Casimir bounds for a Heisenberg magnet on the infinite square lattice with pendant sites

Site i has spin sᵢ and spin vector Sᵢ (ħ = 1), for which its name also stands. Letters name the sites of a cell, subscripts give the cell's coordinates, and H is the sum of h over all translations. Enclose the ground-state energy per cell, e₀, for
  (a) h = 5a₀₀·a₁₀ + 5a₀₀·a₀₁ + 3a₀₀·b₀₀, with spin 1 on site a; 1/2 on site b
  (b) h = a₀₀·a₁₀ + a₀₀·a₀₁ + 4a₀₀·b₀₀, with all spins 3/2
  (c) h = 3a₀₀·a₁₀ + 3a₀₀·a₀₁ + a₀₀·b₀₀, with all spins 3/2

(a) Giving each term its own lowest eigenvalue, e₀ ≥ −23. Larger blocks can do better, and the addition of angular momenta solves some of them. Translates of a term count as the same term.

If the spins of two groups of sites add up to p ≥ q, the scalar product of their spin vectors is at least −q(p + 1). Allowing stars (a site with some of its neighbours), write h as the sum of the left sides in
  (1/2)a₀₀·b₀₀ ≥ −(1/2)·(1/2)·2 = −1/2
  (5/2)a₁₁·(a₁₀ + a₀₁ + b₁₁ + a₂₁ + a₁₂) ≥ −(5/2)·1·(11/2) = −55/4
The shared terms add up: 1/2 + 5/2 = 3 for a₀₀·b₀₀; (5/2)·2 = 5 for a₀₀·a₀₁, a₀₀·a₁₀. So e₀ ≥ −57/4 = −14.25. Allowing bipartite blocks (two groups with every bond between them) gains nothing.

For an upper bound, take the state, repeated under the translations (x, y) with x + y even, with
  a₀₀ᶻ = −1, a₁₀ᶻ = 1, b₀₀ᶻ = 1/2, b₁₀ᶻ = −1/2
A bond between separate factors of the state gives ⟨Sᵢᶻ⟩⟨Sⱼᶻ⟩. Two cells give e₀ ≤ [5·(−1) + 5·(−1) + 3·(−1)·(1/2) + 5·(−1) + 5·(−1) + 3·(−1/2)]/2 = −23/2 = −11.5.

Hence −14.25 ≤ e₀ ≤ −11.5, a gap of 24% of the trial energy's depth below the spectrum's mean (at 0).

(b) Term by term, e₀ ≥ −45/2.

Allowing stars, write h as the sum of the left sides in
  (7/2)a₀₀·b₀₀ ≥ −(7/2)·(3/2)·(5/2) = −105/8
  (1/2)a₁₁·(a₁₀ + a₀₁ + b₁₁ + a₂₁ + a₁₂) ≥ −(1/2)·(3/2)·(17/2) = −51/8
Here 7/2 + 1/2 = 4 for a₀₀·b₀₀; (1/2)·2 = 1 for a₀₀·a₀₁, a₀₀·a₁₀. So e₀ ≥ −39/2 = −19.5. Allowing bipartite blocks gains nothing.

For an upper bound, take the state, repeated in every cell, with
  the singlet a₀₀·b₀₀ = −15/4
This gives ⟨h⟩ = 4·(−15/4) = −15.

Hence −19.5 ≤ e₀ ≤ −15, a gap of 30% of the trial energy's depth below the spectrum's mean (at 0).

(c) Term by term, e₀ ≥ −105/4.

Allowing stars, write h as the sum of the left sides in
  (1/2)a₁₁·(a₁₀ + a₀₁ + a₂₁ + a₁₂) ≥ −(1/2)·(3/2)·7 = −21/4
  a₁₁·(a₁₀ + a₀₁ + b₁₁ + a₂₁ + a₁₂) ≥ −(3/2)·(17/2) = −51/4
Here (1/2)·2 + 1·2 = 3 for a₀₀·a₀₁, a₀₀·a₁₀. So e₀ ≥ −18. Allowing bipartite blocks gains nothing.

For an upper bound, take the state, repeated under the translations (x, y) with x + y even, with
  a₀₀ᶻ = b₁₀ᶻ = 3/2, a₁₀ᶻ = b₀₀ᶻ = −3/2
Two cells give e₀ ≤ [3·(3/2)·(−3/2) + 3·(3/2)·(−3/2) + (3/2)·(−3/2) + 3·(−3/2)·(3/2) + 3·(−3/2)·(3/2) + (−3/2)·(3/2)]/2 = −63/4 = −15.75.

Hence −18 ≤ e₀ ≤ −15.75, a gap of 14% of the trial energy's depth below the spectrum's mean (at 0).